Delsarte–Yudin bounds for 59 pure states on ℂP⁴ with the image-screened repulsion 1/r − 1/√(r² + 0.16)

N = 59 pure states of a system with 5 levels act as classical particles. Unit vectors x and y have the distance r = √(1 − |⟨x,y⟩|²). The energy E sums 1/r − 1/√(r² + 0.16) over all 1711 pairs, and E₀ is its minimum.

Bounds are rounded outwards (lower ones down, upper ones up). Gaps come from the printed bounds, and shares of the gap are rounded so that they add up.

Write 1/r − 1/√(r² + 0.16) as f(t), with t = |⟨x,y⟩|². The zonal polynomials of ℂP⁴ are P₁ = (5t − 1)/4, P₂ = (21t² − 12t + 1)/10, P₃ = (84t³ − 84t² + 21t − 1)/20, P₄ = (330t⁴ − 480t³ + 216t² − 32t + 1)/35, … By the addition theorem, each structure factor S_k = 1 + (2/59) Σ_pairs P_k(t) is a sum of squares. For h = Σ c_k P_k,
E = 1740.5 c₀ − 29.5 h(1) + Σ_pairs (f − h) + 29.5 Σ_(k≥1) c_k S_k,
so E₀ ≥ 1740.5 c₀ − 29.5 h(1) if h ≤ f and c₁, c₂, … ≥ 0.

Where should h touch f? The uniform moments are ⟨t^j⟩ = 1/5, 1/15, 1/35, … If S₁ to S_m vanished, a particle's 58 partners would have Σ t^j = 59⟨t^j⟩ − 1 = 54/5, 44/15, 24/35, … up to j = m. Rule m, the Gauss or Radau quadrature for these sums, puts w partners at each root t of a polynomial. As f's derivatives are nonnegative, its Hermite interpolant there is an h ≤ f. Each has c_k ≥ 0, and proves E₀ ≥ 29.5 Σ w f. The last column is the rule's own 1 + Σ w P_(m+1)(t), which no real configuration can make negative. All entries are calculated from the unrounded t and w.
m | polynomial | t (w) | f(t) | lower bound | S_(m+1)
1 | 145t − 27 | 0.186 (58) | 0.09515 | 162.80 | −1.9
2 | t(81t − 22) | 0 (18.24), 0.272 (39.76) | 0.07152, 0.1107 | 168.384 | 0.47
At m = 3, 357t² − 54t − 8 has a root outside (0, 1). Rule 2 has S₄ = 2.0, S₅ = 0.33, S₆ = 1.2, S₇ = 0.98, S₈ = 1.0, and nothing negative up to k = 14, so by duality those degrees add nothing.

For an explicit h of degree 2, round the nodes to 0, 0.25, 0.25 (doubled where h is tangent). Calculated unrounded and shown to 6 decimals, f's divided differences are
order 0: 0.071523, 0.106416, 0.106416
order 1: 0.13957, 0.19382
order 2: 0.217
h = 0.071523 + 0.13957t + 0.217t(t − 0.25)
= 0.071523 + 0.085319t + 0.217t²
= 0.103054 + 0.167456 P₁ + 0.103334 P₂.
Here f − h = t(t − 0.25)² f⁽³⁾(ξ)/6 ≥ 0, h(1) = 0.37384 and E₀ ≥ 168.33.

The best of 1000 numerical descents has, numerically, 19 kinds of site, with t from 0 to 0.357. Its verified energy gives 168.384 ≤ E₀ ≤ 168.734. Random positions average 184.82, so the correlation energy (the amount that the upper bound saves) is 16.09. Relative to the correlation energy, the gap is 37% at degree 1 and 2.2% at 2.

Of the remaining gap of 0.350, Σ (f − h) supplies 73.6% (all shares are uncertified, and from unrounded values). Here the trial's pairs are assigned to the relaxed optimum's nearest shell in t:
r | partners, relaxed | partners, trial | share of gap
0.853 | 39.8 | 38.78 | 50.1%
1.000 | 18.2 | 19.22 | 23.5%
The S_k supply 26.4%. Forbidding P_k at degree 2 adds the last column to the relative gap. A 0 means zero within the solvers' tolerance.
k | c_k | relaxed S_k | trial S_k | share of gap | loss
1 | 0.171 | 0 | 0.00041 | 0.6% | 286%
2 | 0.110 | 0 | 0.028 | 25.8% | 35%

No slack term can exceed the gap, so a ground state has every r ≥ 0.42 (by interval bounds on the last f − h; the trial's least is 0.802) and S₁ ≤ 0.350/(29.5c₁) ≤ 0.070.